Choosing N-representability conditions beyond P, Q and G: one S–H σ bond and two lone pairs of SH⁻ at 1.34 Å

SH⁻, with its nuclei 1.34 Å apart along z. We keep 6 electrons in 5 localized RHF/cc-pVTZ orbitals, and freeze the other 12. Filled in the mean field: 1 = s(S), 2 = σ(S–H), 3 = p(S). Empty: 4 = σ*(S–H), 5 = outer π(S–H). Outer orbitals lie beyond the valence shells.

H = Σ h_pq E_pq + ½ Σ (pq|rs)(E_pq E_rs − δ_qr E_ps), where E_pq = a_p†a_q + b_p†b_q, and a and b annihilate up and down electrons. Our bounds are for this finite model, defined by these rounded integrals, with h_pq = h_qp, (pq|rs) = (qp|rs) = (rs|pq) and all others zero. All energies are in millihartree.
h11 = −2465, h22 = −2438, h33 = −2020, h44 = −1731, h55 = −1548, h12 = −247, h14 = −105, h24 = −203, h35 = 59
(11|11) = 537, (11|22) = 351, (11|33) = 436, (11|44) = 385, (11|55) = 455, (22|22) = 619, (22|33) = 375, (22|44) = 537, (22|55) = 428, (33|33) = 431, (33|44) = 373, (33|55) = 424, (44|44) = 519, (44|55) = 414, (55|55) = 464
(12|12) = 17, (13|13) = 84, (14|14) = 50, (15|15) = 55, (23|23) = 25, (24|24) = 128, (25|25) = 52, (34|34) = 19, (35|35) = 73, (45|45) = 22
(11|12) = −2, (11|14) = −35, (11|24) = 85, (11|35) = −84, (22|12) = 35, (22|14) = 73, (22|24) = −48, (22|35) = 60, (33|12) = 21, (33|14) = 14, (33|24) = 62, (33|35) = −30, (44|12) = 18, (44|14) = 45, (44|24) = −45, (44|35) = 20, (55|12) = 13, (55|14) = 3, (55|24) = 43, (55|35) = −30
(12|14) = 25, (12|24) = 17, (12|35) = 20, (13|15) = −50, (13|23) = 22, (13|25) = 35, (13|34) = 17, (13|45) = 31, (14|24) = −14, (14|35) = 42, (15|23) = 4, (15|25) = −8, (15|34) = 8, (15|45) = −17, (23|25) = 32, (23|34) = 18, (23|45) = 9, (24|35) = −24, (25|34) = 15, (25|45) = 15, (34|45) = 9

How cheaply can we bound the energy E of the lowest singlet to within 0.2? The variational 2-RDM (two-electron reduced density matrix) lower bound, or bootstrap, is a semidefinite program. Its unknowns are the one- and two-body moments (expectation values), and it minimizes ⟨H⟩ under conditions that the true state meets. The moments that it finds, the minimizer, need not be those of any state. They can be taken real, and averaged over spin rotations and the changes of orbitals' signs that leave H unchanged. We start with the sum rules ⟨N⟩ = 6, ⟨E_pq N⟩ = 6⟨E_pq⟩ and ⟨S²⟩ = 0, and with ⟨O†O⟩ ≥ 0 for every O that removes two electrons (the P condition), adds two (Q) or moves one (G). At each step we try further conditions, going on to larger ones, up to a limit, if none gains much. We shortlist them by their results, and from that list keep the cheapest that meets the target, or else the cheapest that gains at least half as much as the best.

For orbital 1, say, α1 = a1†a1, β1 = b1†b1, α1′ = 1 − α1, n1 = E11, m1 = 2 − n1, S1 is its spin, and z1, s1 and d1 project on zero, single and double occupation. A configuration lists the number of electrons in each orbital. The upper bound comes from a trial state, here the lowest singlet eigenvector, at −7891.299. Its main configurations, with their weights rounded down, are 22200 98.0%, 20220 0.87%, 12111 0.27%, 22002 0.26%, 21111 0.19%, 11220 0.10%. Numbers are computed in floating point unless they are called proved. Proved bounds are rounded outwards. Unproved energies and gains can be off by 1 in their last digit, as we round them so that they add up. Working uses the printed numbers, an expectation value given without working uses the unrounded moments, and a 0 may be a small number rounded.

Step 1. P, Q and G give −7893.050, which leaves a gap of 1.751. We show a few of the moments, rounded, in units of 10⁻⁵. We mostly pick ones that differ a lot from the trial state's, or that a test below depends on.
moment | meaning | trial state | minimizer
d5 | outer π(S–H) doubly occupied | 422 | 559
n4n5 | electrons in σ*(S–H) times electrons in outer π(S–H) | 511 | 1278
S3·S4 | spin correlation of p(S) and σ*(S–H) | −33 | −172
S3·S5 | spin correlation of p(S) and outer π(S–H) | −313 | −325
S4·S5 | spin correlation of σ*(S–H) and outer π(S–H) | −10 | 75
E42² | a pair from σ(S–H) to σ*(S–H) | −18604 | −19298
E51² | a pair from s(S) to outer π(S–H) | −5518 | −7047
Against the trial state, the minimizer changes the terms of H that move no electrons by +1.79. Among the others, it saves most on moving a pair from σ(S–H) to σ*(S–H) (−0.89), then a pair from s(S) to outer π(S–H) (−0.84), then two electrons from σ(S–H) and p(S) to σ*(S–H) and outer π(S–H) (−0.74).
With K = n4 + n5 electrons excited, ⟨K(K − 1)⟩/⟨K⟩ would be 1 for double excitations alone. It is 1.02 in the trial state and 1.39 in the minimizer, whose excitations come in larger bunches.

To find the numbered tests, we scan thousands of simple inequalities at the minimizer, and pick a few that it breaks, favouring short ones with a large estimated gain.

(1) The spin of outer π(S–H) can't pair fully with σ(S–H) and p(S) at once. They have spin j ≤ 1, and its product with a spin ½ is at least −(j + 1)/2. So S5·(S2 + S3) ≥ −s5.
⟨s5 + S2·S5 + S3·S5⟩ = 332 + (−59) + (−325) = −52, which is impossible. The trial state gives 85.

(2) X = β3′ + α5 − β5 takes integer values, so X(X − 1) ≥ 0.
⟨½X(X − 1)⟩ = ⟨β5 + β3′α5 − β3′β5 − α5β5⟩ = 726 + 406 − 622 − 559 = −49, which is impossible. The trial state gives 28.8. Mixing in 49/77.8 ≈ 63% of the trial state would repair it, so alone it can close at most that much of the gap.

Erdahl's T1 condition is ⟨O†O + OO†⟩ ≥ 0 for any sum O of products of three annihilators. The three-body terms cancel. T2 is like T1, but for products of a creator followed by two annihilators. Braces limit O to some orbitals. Three sets in braces give the orbitals for each of O's three factors. Doublet or quartet limits O to that spin. We can ask that a few orbitals have a positive reduced density matrix, with only the electron numbers and spins that the other orbitals can complete. Its higher moments are new unknowns, shared with any other condition on those orbitals.
A condition's cost is its number of Lagrange multipliers: one for an equation or inequality, and r(r + 1)/2 for each spin block with r rows, which makes 1000 for P, Q and G. Its least eigenvalue is that of its matrix at the current minimizer, in the moments' units, with a row for each distinct product of operators. Its gain is the rise in the bound when we add it and solve again. A density matrix has a row for each allowed state. Higher moments are chosen to make the least eigenvalue as large as possible, even where kept conditions share them.
To search for good orbitals for a type of condition, we estimate the gains of many choices, solve with up to three of the most promising, and list the best. Other candidates may just take the orbitals of a numbered test. In all we solve with 17 conditions, and list 9.
condition | cost | least eigenvalue | gain
(2) alone | 1 | – | 0.136
quartet T2 on {3,5} | 3 | −51 | 0.137
T1 on {1,2} | 3 | 98490 | 0.000
T2 on {5}†{3}{5} | 4 | −50 | 0.136
T1 on {3}{5}{1,2} | 13 | −80 | 0.113
(2) for every choice of orbitals | 20 | – | 0.136
(1) for every choice of orbitals | 30 | – | 0.044
density matrix of {1,2,4} | 91 | −14 | 0.523
density matrix of {2,3,5} | 91 | −7.8 | 0.279
We keep the density matrix of {1,2,4}, and the gap falls to 1.228.

Step 2. The unit is now 10⁻⁴.
moment | meaning | trial state | minimizer
d5 | outer π(S–H) doubly occupied | 42 | 53
m2m3 | holes in σ(S–H) times holes in p(S) | 22 | 63
n4n5 | electrons in σ*(S–H) times electrons in outer π(S–H) | 51 | 108
E52E43 | electrons from σ(S–H) to outer π(S–H) and from p(S) to σ*(S–H) | −702 | −843
E53E24 | electrons from p(S) to outer π(S–H) and from σ*(S–H) to σ(S–H) | −140 | −161
⟨K(K − 1)⟩/⟨K⟩ is 1.32, against 1.02 in the trial state.

(3) This tests the amplitude for moving two electrons from p(S) and σ*(S–H) to σ(S–H) and outer π(S–H) with the T2 operators u = b5†a3a5, v = b4†a2a5 and w = b5†a2a4, writing (u,v) for ⟨u†v + vu†⟩.
(u,u) = ⟨α3α5β5′ + α3′α5′β5⟩ = ⟨α5 − α3′α5 + α3′β5 − α5β5⟩ = 70 − 61 + 41 − 53 = −3, which is already impossible
(v,v) = ⟨α2β4′α5 + α2′β4α5′⟩ = ⟨α5 + α2′β4 − α2′α5 − β4α5⟩ = 70 + 103 − 22 − 25 = 126
(w,w) = ⟨α2α4β5′ + α2′α4′β5⟩ = ⟨α4 − α2′α4 + α2′β5 − α4β5⟩ = 144 − 110 + 17 − 25 = 26
(u,v) = ⟨−a2†b5†b4a3⟩ = 18
(u,w) = ⟨a3†a5†a4a2⟩ = 0
(v,w) = ⟨−a5†b5†b4a4⟩ = −39
For O = 5u − v − w, (O,O) = 25(−3) + 126 + 26 − 10(18) − 10(0) + 2(−39) = −181, which is impossible. The trial state gives 50. So alone it can close at most 181/231 ≈ 78% of the gap.

(4) W = 2 S3·S5 + S2·S5 vanishes unless outer π(S–H) has an unpaired electron. If only orbital 3 has one too, W ≥ −3/2, and if only 2 has, W ≥ −¾. If both have, W is ¾ in the quartet and −¾ ± ½√3 in the doublets. So, rounding down, W ≥ −(13/8) s5.
⟨(13/8) s5 + 2 S3·S5 + S2·S5⟩ = (13/8)(34) + 2(−30) + (−8) = −12.75, which is impossible. The trial state gives 6.9. So alone it can close at most 12.75/19.65 ≈ 65% of the gap.

T2′ extends T2 by letting each of its two squares add its own single annihilators, on any of the same orbitals, to O.
We solve with 14 conditions, and list 8.
condition | cost | least eigenvalue | gain
(4) alone | 1 | – | 0.104
(3) alone | 1 | – | 0.186
(3) with any coefficients | 6 | −6.9 | 0.210
T1 on {3}{4,5}{1,2,3} | 65 | −9.9 | 0.153
T2′ on {3,5} | 81 | −3.3 | 0.059
density matrix of {3,4,5} | 91 | −1.1 | 0.280
density matrix of {2,3,5} | 91 | −0.54 | 0.218
T2 on {4,5}†{5}{1,2,3} | 99 | −9.5 | 0.352
We keep (3) alone, and the gap falls to 1.042.

Step 3.
moment | meaning | trial state | minimizer
m3n5 | holes in p(S) times electrons in outer π(S–H) | 155 | 205
n4n5 | electrons in σ*(S–H) times electrons in outer π(S–H) | 51 | 104
E42² | a pair from σ(S–H) to σ*(S–H) | −1860 | −1901
E53² | a pair from p(S) to outer π(S–H) | −1029 | −1115
E54² | a pair from σ*(S–H) to outer π(S–H) | 85 | 90
⟨K(K − 1)⟩/⟨K⟩ is 1.28, against 1.02 in the trial state.

(5) This tests the amplitude for moving a pair from σ*(S–H) to outer π(S–H) with the T2 operators u = b4†a3a5 and v = b5†a3a4.
(u,u) = ⟨α3β4′α5 + α3′β4α5′⟩ = ⟨α5 + α3′β4 − α3′α5 − β4α5⟩ = 69 + 18 − 60 − 26 = 1
(v,v) = ⟨α3α4β5′ + α3′α4′β5⟩ = ⟨α4 − α3′α4 + α3′β5 − α4β5⟩ = 144 − 25 + 42 − 26 = 135
(u,v) = ⟨−a5†b5†b4a4⟩ = −45
For O = 3u + v, (O,O) = 9(1) + 135 + 6(−45) = −126, which is impossible. The trial state gives 36.

(6) This tests the amplitude for moving a pair from σ*(S–H) to outer π(S–H) with the T1 operators u = a3a5b5 and v = a3a4b4.
(u,u) = ⟨α3α5β5 + α3′α5′β5′⟩ = ⟨α3′ − α3′α5 − α3′β5 + α5β5⟩ = 61 − 60 − 42 + 50 = 9
(v,v) = ⟨α3α4β4 + α3′α4′β4′⟩ = ⟨α3′ − α3′α4 − α3′β4 + α4β4⟩ = 61 − 25 − 18 + 119 = 137
(u,v) = ⟨a5†b5†b4a4⟩ = 45
For O = 3u − v, (O,O) = 9(9) + 137 − 6(45) = −52, which is impossible. The trial state gives 37. So alone it can close at most 52/89 ≈ 58% of the gap.

We solve with 15 conditions, and list 8.
condition | cost | least eigenvalue | gain
(6) alone | 1 | – | 0.101
T1 on {1,2} | 3 | 9833 | 0.000
quartet T2 on {3,4,5} | 45 | −13 | 0.222
(5) for every choice of orbitals | 60 | – | 0.210
density matrix of {3,4,5} | 91 | −1.4 | 0.236
density matrix of {2,4,5} | 91 | −1.1 | 0.296
T2 on {4,5}†{5}{1,2,3} | 99 | −10 | 0.173
T2 on {3,4,5}†{3}{4,5} | 99 | −13 | 0.219
We keep quartet T2 on {3,4,5}, and the gap falls to 0.820.

Step 4.
moment | meaning | trial state | minimizer
z2 | σ(S–H) empty | 94 | 98
m2m3 | holes in σ(S–H) times holes in p(S) | 22 | 45
n4n5 | electrons in σ*(S–H) times electrons in outer π(S–H) | 51 | 79
E53² | a pair from p(S) to outer π(S–H) | −1029 | −1100
E32E54 | electrons from σ(S–H) to p(S) and from σ*(S–H) to outer π(S–H) | 10 | 21
Against the trial state, the minimizer changes the terms of H that move no electrons by +1.44. Among the others, it saves most on moving a pair from p(S) to outer π(S–H) (−0.52), then a pair from σ(S–H) to σ*(S–H) (−0.51), then a pair from s(S) to outer π(S–H) (−0.31).
⟨K(K − 1)⟩/⟨K⟩ is 1.18, against 1.02 in the trial state.

(7) This tests the amplitude for moving two electrons from σ(S–H) and σ*(S–H) to p(S) and outer π(S–H) with the T2 operators u = b2†a2a5, v = b3†a2a4, w = b1†a2a5 and x = b2†a3a4.
(u,u) = ⟨α2β2′α5 + α2′β2α5′⟩ = ⟨α2′ − α2′β2′ − α2′α5 + β2′α5⟩ = 9
(v,v) = ⟨α2β3′α4 + α2′β3α4′⟩ = ⟨α2′ − α2′β3′ − α2′α4 + β3′α4⟩ = 15
(w,w) = ⟨β1′α2α5 + β1α2′α5′⟩ = ⟨α2′ − β1′α2′ + β1′α5 − α2′α5⟩ = 107
(x,x) = ⟨β2′α3α4 + β2α3′α4′⟩ = ⟨α3′ − β2′α3′ + β2′α4 − α3′α4⟩ = 129
(u,v) = ⟨−a5†b3†b2a4⟩ = −12
(u,w) = ⟨b2†b1α2′ − b2†b1α5⟩ = 17
(u,x) = ⟨a2†a5†a4a3⟩ = 33
(v,w) = ⟨−a5†b3†b1a4⟩ = 15
(v,x) = ⟨−a3†b3†b2a2⟩ = −32
(w,x) = 0
For O = 9u + 5v − 2w − x, (O,O) = 81(9) + 25(15) + 4(107) + 129 + 90(−12) − 36(17) − 18(33) − 20(15) − 10(−32) + 4(0) = −605, which is impossible. The trial state gives 66.

We solve with 27 conditions, and list 12.
condition | cost | least eigenvalue | gain
(7) alone | 1 | – | 0.083
(7) with any coefficients | 10 | −5.0 | 0.094
density matrix of {1,3} | 15 | 1.4 | 0.000
quartet T2 on {2,3,5} | 45 | −3.8 | 0.051
T1 on {4,5}{4,5}{1,2,3} | 84 | −4.2 | 0.052
density matrix of {2,3,5} | 91 | −0.52 | 0.069
T2 on {1,2,3}†{2}{4,5} | 99 | −4.4 | 0.050
T2′ on {3}†{2,5}{3,4,5} | 205 | −0.25 | 0.000
T1 on {1,3,4,5} | 220 | −4.0 | 0.062
quartet T2 on {2,3,4,5} | 300 | −5.7 | 0.283
quartet T2 on {1,2,3,4,5}†{2,4,5}{3,4,5} | 465 | −7.9 | 0.460
T1 on {3,5}{1,2,3,4}{1,2,4,5} | 573 | −9.1 | 0.492
We keep quartet T2 on {2,3,4,5}, and the gap falls to 0.537.

Step 5. The unit is now 10⁻⁵.
moment | meaning | trial state | minimizer
d5 | outer π(S–H) doubly occupied | 422 | 474
n4 | electrons in σ*(S–H) | 2678 | 2783
z2 | σ(S–H) empty | 940 | 970
S4·S5 | spin correlation of σ*(S–H) and outer π(S–H) | −10 | 9
E53² | a pair from p(S) to outer π(S–H) | −10290 | −10874

(8) This tests the amplitude for moving an electron from s(S) to σ(S–H) with the T2 operators u = b5†a3a5, v = b2†a2a3, w = b2†a1a3 and x = b4†a1a5.
(u,u) = ⟨α3α5β5′ + α3′α5′β5⟩ = ⟨α5 − α3′α5 + α3′β5 − α5β5⟩ = 18
(v,v) = ⟨α2β2′α3 + α2′β2α3′⟩ = ⟨β2′ − α2′β2′ + α2′α3′ − β2′α3′⟩ = 188
(w,w) = ⟨α1β2′α3 + α1′β2α3′⟩ = ⟨β2′ − α1′β2′ + α1′α3′ − β2′α3′⟩ = 1059
(x,x) = ⟨α1β4′α5 + α1′β4α5′⟩ = ⟨α5 + α1′β4 − α1′α5 − β4α5⟩ = 567
(u,v) = ⟨a2†b5†b2a5⟩ = 51
(u,w) = ⟨a5†b2†b5a1⟩ = −10
(u,x) = ⟨−a1†b5†b4a3⟩ = 33
(v,w) = ⟨a2†a1β2′ − a2†a1α3′⟩ = 197
(v,x) = 0
(w,x) = ⟨−a5†b2†b4a3⟩ = 424
For O = 8u − 3v + w − x, (O,O) = 64(18) + 9(188) + 1059 + 567 − 48(51) + 16(−10) − 16(33) − 6(197) + 6(0) − 2(424) = −696, which is impossible. The trial state gives 218. So alone it can close at most 696/914 ≈ 76% of the gap.

We solve with 12 conditions, and list 6.
condition | cost | least eigenvalue | gain
(8) alone | 1 | – | 0.026
T1 on {1,2,4,5} | 220 | −24 | 0.035
quartet T2 on {1,3,4,5} | 300 | −30 | 0.087
T1 on {3,5}{1,2,3,4}{1,2,4,5} | 573 | −38 | 0.256
T1 on {2,4}{1,2,3,5}{1,3,4,5} | 573 | −34 | 0.172
T2 on {1,3,4,5}†{3,5}{3,4,5} | 606 | −5.1 | 0.002
We keep T1 on {3,5}{1,2,3,4}{1,2,4,5}, and the gap falls to 0.281.

Step 6.
moment | meaning | trial state | minimizer
d5 | outer π(S–H) doubly occupied | 422 | 448
m3 | holes in p(S) | 1057 | 1119
n4 | electrons in σ*(S–H) | 2678 | 2755
S3·S5 | spin correlation of p(S) and outer π(S–H) | −313 | −318
E53² | a pair from p(S) to outer π(S–H) | −10290 | −10622

(9) This tests the amplitude for moving an electron from s(S) to σ(S–H) with the T2 operators u = b5†a3a5, v = b1†a1a3, w = b2†a2a3 and x = b2†a1a3.
(u,u) = ⟨α3α5β5′ + α3′α5′β5⟩ = ⟨α5 − α3′α5 + α3′β5 − α5β5⟩ = 23
(v,v) = ⟨α1β1′α3 + α1′β1α3′⟩ = ⟨β1′ − α1′β1′ + α1′α3′ − β1′α3′⟩ = 167
(w,w) = ⟨α2β2′α3 + α2′β2α3′⟩ = ⟨β2′ − α2′β2′ + α2′α3′ − β2′α3′⟩ = 190
(x,x) = ⟨α1β2′α3 + α1′β2α3′⟩ = ⟨β2′ − α1′β2′ + α1′α3′ − β2′α3′⟩ = 1058
(u,v) = ⟨a1†b5†b1a5⟩ = −32
(u,w) = ⟨a2†b5†b2a5⟩ = 48
(u,x) = ⟨a5†b2†b5a1⟩ = −7
(v,w) = ⟨−a1†b2†b1a2⟩ = −64
(v,x) = ⟨−b2†b1 + b2†b1α1′ + b2†b1α3′⟩ = −301
(w,x) = ⟨a2†a1β2′ − a2†a1α3′⟩ = 190
For O = 7u + 2v − 2w + x, (O,O) = 49(23) + 4(167) + 4(190) + 1058 + 28(−32) − 28(48) + 14(−7) − 8(−64) + 4(−301) − 4(190) = −177, which is impossible. The trial state gives 184.

We solve with 12 conditions, and list 7.
condition | cost | least eigenvalue | gain
(9) with any coefficients | 10 | −3.5 | 0.009
(9) for every choice of orbitals | 120 | – | 0.007
T1 on {1,2,4,5} | 220 | −6.5 | 0.005
quartet T2 on {1,2,3,5} | 300 | −8.2 | 0.027
T2 on {1,2}†{3,5}{1,2,4} | 378 | −10 | 0.033
density matrix of {1,2,3,5} | 475 | −2.0 | 0.139
T1 on {1,4}{1,2,3,5}{2,3,4,5} | 573 | −14 | 0.027
We keep the density matrix of {1,2,3,5}, and the gap falls to 0.142.

These six additions cost 1485, and meet the target. Leaving out each addition in turn would lose 0.026, 0.000, 0.000, 0.000, 0.095 and 0.139. So quartet T2 on {2,3,4,5}, the costliest that the target can spare, could now be dropped, which would save 300 and leave a gap of 0.142. For comparison, P, Q and G would leave 0.411 with all of T1 at a cost of 875, or 0.002 with all of T2′ at a cost of 10455.

For the conditions that we kept, the Lagrange multipliers write H as a constant plus terms with nonnegative expectation values (a sum-of-squares certificate, too long to print). Rounding them and the trial state, checking in exact arithmetic and rounding the result outwards proves −7891.441 ≤ E ≤ −7891.298.
Evaluating the certificate in the trial state shows where the remaining gap is, rounded so as to add up: 0.010 in Q, 0.084 in G, 0.006 in the density matrix of {1,2,4}, 0.036 in T1 on {3,5}{1,2,3,4}{1,2,4,5} and 0.006 in the density matrix of {1,2,3,5}. The other conditions have under 0.001 each.